Stretching zero-point energy of iodoketene

Consider the 4 bonds of iodoketene (SMILES O=C=CI), leaving out all other motion: 1 is C–I (2.110 Å, a = 1.48 Å⁻¹); 2 is C–C (1.317 Å, a = 1.95 Å⁻¹); 3 is C–O (1.164 Å, a = 2.3 Å⁻¹); 4 is C–H (1.089 Å, a = 1.91 Å⁻¹). With Δrᵢ a bond's extension and aᵢ its Morse parameter, let xᵢ = aᵢΔrᵢ ∈ ℝ, pᵢ = −i∂/∂xᵢ and yᵢ = 1 − exp(−xᵢ). Wilson's kinetic matrix and B3LYP/def2-SVP force constants, rounded and without couplings under 0.4%, give symmetric matrices g and f. In cm⁻¹, H = p·gp + y·fy, with

p·gp = 3.368p₁² + 10.68p₂² + 13.01p₃² + 66.15p₄² − 4.055p₁p₂ − 3.752p₁p₄ − 12.6p₂p₃ − 5.514p₂p₄,
y·fy = 29920y₁² + 66110y₂² + 79600y₃² + 39900y₄² + 3524y₁y₂ − 442.6y₁y₃ + 817.5y₁y₄ + 8911y₂y₃ + 676.1y₂y₄ − 929y₃y₄.

Bound its lowest eigenvalue E. All claims are about this model, not about experiment.

Bounds, including any figure marked "at least", are rounded outwards (lower ones down, upper ones up); within lower bounds, ε and d·η/2 are rounded up, and the bonds' energies down. The percentages below come from the printed numbers.

Uncoupled, each bond would be a Morse oscillator with energy √(gᵢᵢfᵢᵢ) − gᵢᵢ/4, in all 316.602 + 837.601 + 1014.390 + 1608.081 = 3776.674. Since |2gᵢⱼpᵢpⱼ| ≤ ε(gᵢᵢpᵢ² + gⱼⱼpⱼ²) for ε = |gᵢⱼ|/√(gᵢᵢgⱼⱼ), and likewise for f, paying for the cross terms leaves the shares (0.535, 0.022, 0.465, 0.77) of the gᵢᵢ and (0.943, 0.891, 0.924, 0.972) of the fᵢᵢ. So E ≥ 225.02 + 117.58 + 665.53 + 1392.76 = 2400.89, and with one quantum in bond 2 the next level is at least 2635.71.

Completing a square with any vector field F(x) gives p·gp ≥ div F − F·g⁻¹F. Take F = N(y − η) for a matrix N with diagonal d, so that div F = Σdᵢ(1 − yᵢ), and put η = f⁻¹d/2. What remains is a quadratic form, and

E ≥ tr N − d·η/2 whenever f − Nᵀg⁻¹N ⪰ 0.

For N = diag(159.2, 408.5, 664.6, 1467.5) that matrix has the pivots 20600, 37900, 18700, 6.65, and E ≥ 2699.8 − 15.60. The choice N = √(gf) makes the matrix vanish. Its trace is half the sum of the harmonic frequencies 561.1, 1287.6, 2258.2, 3254.0, which before their rounding is at least 3680.41. It has d = (299.03, 782.04, 976.54, 1622.81) and η = (0.00445, 0.00529, 0.00597, 0.0203), whose unrounded values give d·η/2 ≤ 22.14.

From above, take the product of exp(−bᵢ(1 − mᵢ)xᵢ + bᵢyᵢ), with b = (94.25, 78.68, 78.22, 24.56) and means ⟨y⟩ = m = (0.00474, 0.00571, 0.0062, 0.0203). Its energy is 1877.22 (kinetic) + 1877.17 (variances) + 22.77 (m·fm). Ritz's method multiplies it by polynomials in y. Each distance below is to the best opposite bound, 3658.27 or 3658.58, relative to the anharmonic correction 22.14.

method | bound | distance | time
N diagonal | ≥ 2684.20 | 4400% | 20 ms
N on bonds that meet (12 entries) | ≥ 3615.6 | 194% | 30 ms
N full (16 entries) | ≥ 3658.27 | 1.4% | 7 ms
degree 0 (1 function) | ≤ 3777.2 | 537% | 30 ms
degree 2 (15 functions) | ≤ 3669.1 | 49% | 30 ms
degree 4 (70 functions) | ≤ 3659.7 | 6.5% | 30 ms
degree 6 (210 functions) | ≤ 3658.70 | 1.9% | 40 ms
degree 8 (495 functions) | ≤ 3658.59 | 1.4% | 40 ms
degree 12 (1820 functions) | ≤ 3658.58 | 1.4% | 90 ms

Temple's inequality cannot start, since 2635.71 is 1020 below the trial energy. So 3658.27 ≤ E ≤ 3658.58 for iodoketene, and the uncoupled value is too high by at least 110.

Forcing some entries of N to zero, and maximizing its trace again, shows what the 5 kinds of pair with the largest |NᵢⱼNⱼᵢ| are worth; the loss is the fall in the lower bound. Couplings are relative to the geometric mean of the diagonal, and the correlation of the y's is the Ritz state's.

pairs | bonds | in g | in f | correlation | loss
(2,3) | C–C, C–O | −0.534 | 0.061 | −0.319 | 450
(1,2) | C–I, C–C | −0.338 | 0.040 | −0.196 | 170
(2,4) | C–C, C–H | −0.104 | 0.007 | −0.056 | 68
(1,4) | C–I, C–H | −0.126 | 0.012 | −0.056 | 82
(1,3) | C–I, C–O | 0 | −0.005 | −0.025 | 37

For other masses, recalculate the full N, and the Ritz value at degree 12 with b and m adapted to the new g. A deuteron on bond 4 makes g₄₄ = 35.66 and 3228.10 ≤ E ≤ 3228.42.

Gaps and ratios use the printed bounds unless stated. Intermediate decimals and uncertified values are each rounded from full precision. The final lower bound is that of the full N, kept to eight decimals.